Order of two Bloch levels at Γ in a tetragonal lattice with space group P4/nmm

A particle in the infinite continuum has H = −∇² + V, with

V = −0.3 C₁ − 0.2 C₂ + 0.2 C₃
C₁ = cos z
C₂ = sin x sin z + sin y sin z
C₃ = cos 2x + cos 2y

The coordinates are the phases bᵢ·r of the cell's reciprocal basis, so ∇² = ∂x² + ∂y² + 1.5∂z², with energies in units of ħ²b₁²/2m. Reciprocal vectors G = (h, j, l) have integer entries, and |G|² = h² + j² + 1.5l².

At Bloch vector k = (0, 0, 0), sector A is even under (x, y, z) → (−x + π, y, z) and (−y + π, −x + π, z), and odd under (y + π, x + π, −z). Sector B is even under (−x + π, y, z), and odd under (y, x, z) and (x + π, y + π, −z). Bound their lowest levels, E_A and E_B, and Δ = E_B − E_A.

Bounds are rounded outwards (lower ones down, upper ones up). Percentages and bounds on Δ come from the printed numbers.

Term by term V ≥ −(0.3×1 + 0.2×2 + 0.2×2) = −1.1, and subdividing the cell proves V ≥ v = −0.901.

Sector A has symmetrized waves of kinetic energy 1, 1.5, 2.5, …, of which nine are needed.

function | kinetic energy t | mean square
f₁ = sin x + sin y | 1 | 1
f₂ = sin z | 1.5 | 1/2
f₃ = sin x cos z + sin y cos z | 2.5 | 1/2
f₄ = sin x sin y sin z | 3.5 | 1/8
f₅ = cos 2x sin y + sin x cos 2y | 5 | 1/2
f₆ = cos 2x sin z + cos 2y sin z | 5.5 | 1/2
f₇ = sin 2z | 6 | 1/2
f₈ = sin x cos 2z + sin y cos 2z | 7 | 1/2
f₉ = sin 3x + sin 3y | 9 | 1

C₁f₁ = f₃
C₂f₁ = f₂ + 2 f₄ − (1/2) f₆
C₃f₁ = −(1/2) f₁ + f₅ + (1/2) f₉
Vf₁ = −0.1 f₁ − 0.2 f₂ − 0.3 f₃ − 0.4 f₄ + 0.2 f₅ + 0.1 f₆ + 0.1 f₉
C₁f₂ = (1/2) f₇
C₂f₂ = (1/2) f₁ − (1/2) f₈
C₃f₂ = f₆
Vf₂ = −0.1 f₁ + 0.2 f₆ − 0.15 f₇ + 0.1 f₈

So f₁ has energy θ = 1 − 0.1 = 0.9, and squared couplings (after normalization) w₂ = 0.2²/2 = 0.02, w₃ = 0.3²/2 = 0.045, w₄ = 0.4²/8 = 0.02, w₅ = 0.2²/2 = 0.02, w₆ = 0.1²/2 = 0.005 and w₉ = 0.1² = 0.01. Orthogonal to f₁ and f₂, H ≥ t + v ≥ 2.5 − 0.901 = 1.599. So E = 0.793 is a lower bound if the Schur complement of H − E on f₁ and f₂ is nonnegative. Each other function lowers that by at most the product of its couplings over t + v − E, which leaves [[a, b], [b, c]], with
a = 0.107 − 0.045/0.806 − 0.02/1.806 − 0.02/3.306 − 0.005/3.806 − 0.01/7.306 ≥ 0.0313
c = 0.3535 − 0.02/3.806 − 0.01125/4.306 − 0.005/5.306 ≥ 0.3446
|b| = |−0.1 − 0.01/3.806| ≤ 0.1027
As a > 0 and ac ≥ b², E_A ≥ 0.793. From above, f₁ + u f₂ has energy (0.9 − 0.2 u + 0.75 u²)/(1 + 0.5 u²), and u = 0.32 gives E_A ≤ 0.869.

Sector B starts at t = 1, 2.5, 5, …, of which nine are needed.

function | t | mean square
g₁ = sin x − sin y | 1 | 1
g₂ = sin x cos z − sin y cos z | 2.5 | 1/2
g₃ = cos 2x sin y − sin x cos 2y | 5 | 1/2
g₄ = cos 2x sin z − cos 2y sin z | 5.5 | 1/2
g₅ = cos 2x sin y cos z − sin x cos 2y cos z | 6.5 | 1/4
g₆ = sin x cos 2z − sin y cos 2z | 7 | 1/2
g₇ = sin 3x − sin 3y | 9 | 1
g₈ = cos 2x sin 2z − cos 2y sin 2z | 10 | 1/2
g₉ = sin 3x cos z − sin 3y cos z | 10.5 | 1/2

C₁g₁ = g₂
C₂g₁ = −(1/2) g₄
C₃g₁ = −(1/2) g₁ − g₃ + (1/2) g₇
Vg₁ = −0.1 g₁ − 0.3 g₂ − 0.2 g₃ + 0.1 g₄ + 0.1 g₇
C₁g₂ = (1/2) g₁ + (1/2) g₆
C₂g₂ = −(1/4) g₈
C₃g₂ = −(1/2) g₂ − g₅ + (1/2) g₉
Vg₂ = −0.15 g₁ − 0.1 g₂ − 0.2 g₅ − 0.15 g₆ + 0.05 g₈ + 0.1 g₉

Here θ = 1 − 0.1 = 0.9, and w₂ = 0.3²/2 = 0.045, w₃ = 0.2²/2 = 0.02, w₄ = 0.1²/2 = 0.005 and w₇ = 0.1² = 0.01. Keeping g₁ and g₂, with E = 0.8616 below 5 − 0.901:
a = 0.0384 − 0.02/3.2374 − 0.005/3.7374 − 0.01/7.2374 ≥ 0.0295
c = 0.7692 − 0.01/4.7374 − 0.01125/5.2374 − 0.00125/8.2374 − 0.005/8.7374 ≥ 0.76421
b = −0.15
As a > 0 and ac ≥ b², E_B ≥ 0.8616. From above, g₁ + u g₂ has energy (0.9 − 0.3 u + 1.2 u²)/(1 + 0.5 u²), and u = 0.2 gives E_B ≤ 0.8706.

So far −0.0074 ≤ Δ ≤ 0.0776, which leaves the order open. Now let P project on a sector's n functions of least kinetic energy, listed above or not. Ritz's upper bound ignores the rest. Schur's lower bound keeps the couplings to them, but lowers V to −0.901 among them. Aronszajn's lowers W = V + 0.901 ≥ 0 to WP(PWP)⁻¹PW, and also bounds the second level, which Temple's inequality needs.

sector | n | Ritz (upper) | Schur | Aronszajn | Temple | (upper − best lower)/splitting | time
A | 1 | 0.90 | 0.53 | 0.56 | no bound | 857% | 5 ms
A | 3 | 0.841 | 0.819 | 0.820 | 0.748 | 53% | 5 ms
A | 7 | 0.8251 | 0.8234 | 0.8234 | 0.8084 | 4.3% | 4 ms
A | 16 | 0.8236044 | 0.8235995 | 0.8235995 | 0.8235125 | 0.012% | 5 ms
A | 36 | 0.82359987 | 0.82359979 | 0.82359979 | 0.82359761 | 0.00020% | 7 ms
B | 1 | 0.900 | 0.832 | 0.837 | 0.800 | 159% | 5 ms
B | 3 | 0.8658 | 0.8629 | 0.8629 | 0.8556 | 7.3% | 4 ms
B | 7 | 0.863335 | 0.863290 | 0.863290 | 0.863079 | 0.11% | 5 ms
B | 16 | 0.8632952 | 0.8632939 | 0.8632939 | 0.8632827 | 0.0033% | 5 ms
B | 36 | 0.86329401 | 0.86329400 | 0.86329400 | 0.86329400 | 2.5×10⁻⁵% | 7 ms

Hence 0.03969413 ≤ Δ ≤ 0.03969422, and A is lower. Among all the levels at this k (uncertified), E_A is band 2 and E_B is band 3.

First-order perturbation theory gives Δ = 0, missing the splitting. Second order gives 0.9 − 0.02/0.5 − 0.045/1.5 − 0.02/2.5 − 0.02/4 − 0.005/4.5 − 0.01/8 ≈ 0.814639 for A, which is provably too low, by about 23% of |Δ|. For B it gives 0.9 − 0.045/1.5 − 0.02/4 − 0.005/4.5 − 0.01/8 ≈ 0.862639, which is provably too low, by about 1.7% of |Δ|.

Against E_A ≈ 0.823600, at n = 7 the Ritz value, 0.825056, is 0.001456 too high and the Schur bound, 0.823432, is 0.000168 too low. The omitted part of the state has mean kinetic energy 8.7 and mean potential −0.11 (uncertified), where the bound assumes −0.901. Giving every omitted function the least of their kinetic energies, 6.5, makes the Schur bound 0.822656, which multiplies its error by 5.6. Using the floor −1.1 instead makes the Schur bound 0.823384, which multiplies its error by 1.3.